An electron in a layer with image forces and an electric field: Temple and Lehmann bounds

In effective atomic units, H = −½ d²/dz² − 0.25/z + ½z acts in the 1D continuum region 0 < z < 4, with ψ = 0 on both walls. The 1/z term is the attraction to an image charge. The electric force is 0.5, towards the left wall. Enclose E, the lowest level.

Bounds, including intermediate ones, are rounded outwards (lower ones down, upper ones up). Gaps and percentages come from the printed numbers.

If E < ρ ≤ E₂, the second level, then (H − E)(H − ρ) ≥ 0. That gives Temple's E ≥ ⟨H⟩ − variance/(ρ − ⟨H⟩) whenever ⟨H⟩ < ρ. The term ½z is at least 0. Removing the wall at z = 4 lowers every level, to the Coulomb level n = 2, so E₂ ≥ −0.25²/(2·2²) ≥ −0.007813. A share 0.16 of the kinetic energy holds −0.25/z above its level n = 1, −0.03125/0.16. The other 0.84 sees the empty cavity, whose second level exceeds 1.233, so E₂ ≥ 0.84·1.233 − 0.03125/0.16 ≥ 0.8404. The tangent 0.25/z ≤ (3/32)/z² + 1/6 turns the empty cavity's Bessel order 1/2 into 1/4. That function's second positive zero exceeds 5.906, so E₂ ≥ 5.906²/32 − 1/6 ≥ 0.9233. For a higher floor, a polynomial with one node whose local energy Hψ/ψ is proved to exceed 2.07 shows that E₂ does too. Rounding down, take ρ = 2.

Put z = 4x and write ψ = f(x). On 0 < x < 1,
  Hf = [−x f″ − (2 − 64x²)f]/(32x).
The measure is dx, and f needs f(0) = 0 and f(1) = 0. The first three basis functions are
  f₁ = x − x²,  Hf₁ = (1/16)x + 2x² − 2x³
  f₂ = x² − x³,  Hf₂ = −1/16 + (1/8)x + (1/16)x² + 2x³ − 2x⁴
  f₃ = x³ − x⁴,  Hf₃ = −(3/16)x + (5/16)x² + (1/16)x³ + 2x⁴ − 2x⁵
i, j | ⟨fᵢ, fⱼ⟩ | ⟨fᵢ, Hfⱼ⟩ | ⟨Hfᵢ, Hfⱼ⟩
1, 1 | 1/30 | 37/960 | 93/1792
1, 2 | 1/60 | 149/6720 | 257/7168
2, 2 | 1/105 | 101/6720 | 2369/80640
1, 3 | 1/105 | 47/3360 | 8279/322560
2, 3 | 1/168 | 211/20160 | 3751/161280
3, 3 | 1/252 | 317/40320 | 2407/118272

Alone, f₁ has ⟨H⟩ = 37/32 ≈ 1.156 and variance 0.2200. Subtracting 0.2200/0.844 ≈ 0.261 gives E ≥ 0.895.
The 2×2 secular equation 896ε² − 2912ε + 1979 = 0 has roots 0.96780 and 2.2823 (rounded up), so E ≤ 0.96780. Lehmann's vector, which maximizes the Temple bound, is near
  f = 3f₁ − 2f₂ = 3x − 5x² + 2x³,
  Hf = 1/8 − (1/16)x + (47/8)x² − 10x³ + 4x⁴,
with ⟨H⟩ = 947/928 ≈ 1.0205 and variance 0.07627. Subtracting 0.07627/0.9795 ≈ 0.0779 gives E ≥ 0.9426.
The 3×3 secular equation 3072ε³ − 21984ε² + 44744ε − 25381 = 0 has roots 0.95723, 2.1118 and 4.0874 (rounded up), so E ≤ 0.95723. Lehmann's vector is near
  f = 5f₁ − 2f₂ − f₃ = 5x − 7x² + x³ + x⁴,
  Hf = 1/8 + (1/4)x + (153/16)x² − (225/16)x³ + 2x⁴ + 2x⁵,
with ⟨H⟩ = 19759/18976 ≈ 1.04126 and variance 0.094146. Subtracting 0.094146/0.95874 ≈ 0.09820 gives E ≥ 0.9430.

More polynomials close the gap, which is given relative to Δ = E₂ − E ≈ 1.12:
functions | Ritz upper | Temple with Ritz's vector | Lehmann lower | gap/Δ | seconds
1 | 1.16 | 0.89 | 0.89 | 0.24 | 0.001
2 | 0.968 | 0.892 | 0.942 | 0.023 | 0.002
3 | 0.958 | 0.899 | 0.943 | 0.013 | 0.004
4 | 0.9542 | 0.9326 | 0.9496 | 0.0041 | 0.005
6 | 0.952910 | 0.952751 | 0.952845 | 5.8e-5 | 0.008
8 | 0.95290661 | 0.95290537 | 0.95290615 | 4.1e-7 | 0.01
11 | 0.952906587265 | 0.952906587017 | 0.952906587192 | 6.5e-11 | 0.02

The lower bound that each floor gives, with three functions:
floor | ρ | Lehmann
free atom | −0.007813 | no bound
shared kinetic energy | 0.8404 | no bound
inverse-square tangent | 0.9233 | no bound
local energy | 2.07 | 0.9501
At ρ = 2, raising the lower bound from 0.943 to 0.952906587192 closes 66% of the 3-function gap.

The lowest level of H + gz is concave in g, with slope ⟨z⟩. Local-energy bounds put it above 0.966789 at g = 0.01, above 0.938955 at g = −0.01 and below 0.952907 at g = 0. The two chords give 1.3882 ≤ ⟨z⟩ ≤ 1.3952.